Grand potential of free fermions on the trilayer square lattice at T = 1/4

The infinite trilayer square lattice has sites A, B and C in each cell (r₁,r₂). The bonds are A–A(1,0), A–A(0,1), A–B, B–B(1,0), B–B(0,1), B–C, C–C(1,0), C–C(0,1) and their translates, where a bare letter means cell 0. Spinless fermions hop with the one-particle matrix h, whose elements are −1 on every bond, with site energies 1 measured from the chemical potential. With Boltzmann's constant 1, bound W = 1/2 − T ln 2 − Ω, where Ω is the grand potential per site.

Bounds are rounded outwards (lower ones down, upper ones up), and the gaps between them come from the printed numbers.

Over h's eigenvalues ε, Ω = ⟨ε⟩/2 − T⟨ln 2cosh(ε/2T)⟩. So W is the mean of g(x) = (1/4) ln cosh(2√x) over the spectrum of x = h². As a sum of T ln(1 + x/ν²) over Matsubara frequencies ν, g has derivatives of alternating sign. The absolute entries of h map the site weights (2, 3, 2) to (13, 19, 13), at most 13/2 times as much, so x ≤ 169/4.

Summing the squares in a row of hᵏ gives the diagonal of h²ᵏ.
At A and C, h²: 6×1² = 6; h⁴: 6² + 13×2² + 5×1² = 93; h⁶: 17² + 16² + 4×15² + 12×6² + 21×3² + 4×1² = 2070; h⁸: 93² + 60² + 4×56² + 4×52² + 4×48² + 32² + 4×28² + 4×24² + 28×12² + 8×6² + 16×4² + 4×1² = 55869.
At B, h²: 7×1² = 7; h⁴: 7² + 18×2² + 4×1² = 125; h⁶: 19² + 4×18² + 2×17² + 20×6² + 20×3² + 4×1² = 3139; h⁸: 125² + 4×64² + 6×60² + 8×56² + 4×34² + 8×24² + 32×12² + 4×6² + 20×4² + 4×1² = 93005.

For k = 0, 1, …, the moments mₖ = ⟨xᵏ⟩ begin 1, 19/3, 311/3, 7279/3, 204743/3, 6393079/3, 212740307/3, 2458859225. The means of (169/4 − x)xᵏ begin 431/12, 1967/12, 23443/12, 411179/12, 9029251/12, 229469123/12.

A Gauss, Radau or Lobatto rule replaces the spectrum by a few weighted nodes with the same moments up to order K, fixing none, one or both ends of x's range as nodes. The others are the roots of a polynomial that is orthogonal under the weight which vanishes at those ends. The rule integrates a Hermite interpolant of g, whose remainder has one sign, so rules with a node at 0 give lower bounds and the others upper bounds.
K = 1: Lobatto gives (431/507) g(0) + (76/507) g(169/4), so W ≥ 0.461.
   Gauss gives g(19/3), so W ≤ 1.086.
K = 2: Radau gives (572/933) g(0) + (361/933) g(311/19), so W ≥ 0.715.
   Radau gives 0.9530 g(1967/431) + 0.04695 g(169/4) ≈ 0.8529 + 0.1445, so W ≤ 0.998.
K = 3: Lobatto gives 0.5246 g(0) + 0.4534 g(3349/281) + 0.02199 g(169/4) ≈ 0 + 0.7041 + 0.0677, so W ≥ 0.771.
   Gauss, from the roots of 13x² − 362x + 945, gives 0.8448 g(2.916) + 0.1552 g(24.93) ≈ 0.575 + 0.361, so W ≤ 0.936.
K = 4: Radau, from the roots of 3465x² − 135529x + 890936, gives 0.43975 g(0) + 0.48660 g(8.361) + 0.073647 g(30.75) ≈ 0 + 0.619 + 0.191, so W ≥ 0.810.
   Radau, from the roots of 1558711x² − 32776442x + 64803711, gives 0.7698 g(2.209) + 0.2173 g(18.82) + 0.01286 g(169/4) ≈ 0.439 + 0.434 + 0.040, so W ≤ 0.913.
K = 5: Lobatto, from the roots of x² − 31.3303x + 164.360, gives 0.3919 g(0) + 0.48951 g(6.6631) + 0.1103 g(24.67) + 0.008298 g(169/4) ≈ 0 + 0.5470 + 0.2548 + 0.0255, so W ≥ 0.827.
   Gauss, from the roots of 293843x³ − 14549073x² + 160646020x − 222131958, gives 0.68310 g(1.6098) + 0.2739 g(13.75) + 0.04296 g(34.15) ≈ 0.3160 + 0.4604 + 0.1181, so W ≤ 0.895.

Gaps are relative to the last row's midpoint, W ≈ 0.864, and some odd K are skipped.
K | W ≥ | W ≤ | gap/W
6 | 0.840 | 0.887 | 5.4%
7 | 0.847 | 0.879 | 3.7%
8 | 0.852 | 0.875 | 2.7%
10 | 0.858 | 0.870 | 1.4%
12 | 0.8611 | 0.8671 | 0.69%
14 | 0.8625 | 0.8657 | 0.37%
16 | 0.8632 | 0.8650 | 0.21%
18 | 0.86360 | 0.86457 | 0.11%
20 | 0.86381 | 0.86436 | 0.064%
These rules and 20 exact moments took 0.2 s. The high-temperature series begins 19/6 − 311/9 + 116464/135 − 3977864/135 ≈ −28634, with growing terms. Over a range of T, K = 8 gives:
T | W ≥ | W ≤
1 | 0.548678 | 0.548759
1/2 | 0.7335 | 0.7373
1/4 | 0.852 | 0.875
1/8 | 0.914 | 0.959
1/16 | 0.946 | 1.002

The derivatives of ½√x tanh(√x/2T) and of √x alternate too. At K = 20, the first gives the energy −0.5085 ≤ ⟨H − μN⟩ ≤ −0.5055 per site, hence for the entropy s = (⟨H − μN⟩ − Ω)/T, 0.114 ≤ s ≤ 0.129. The second gives −0.528 ≤ Ω ≤ −0.512 at T = 0.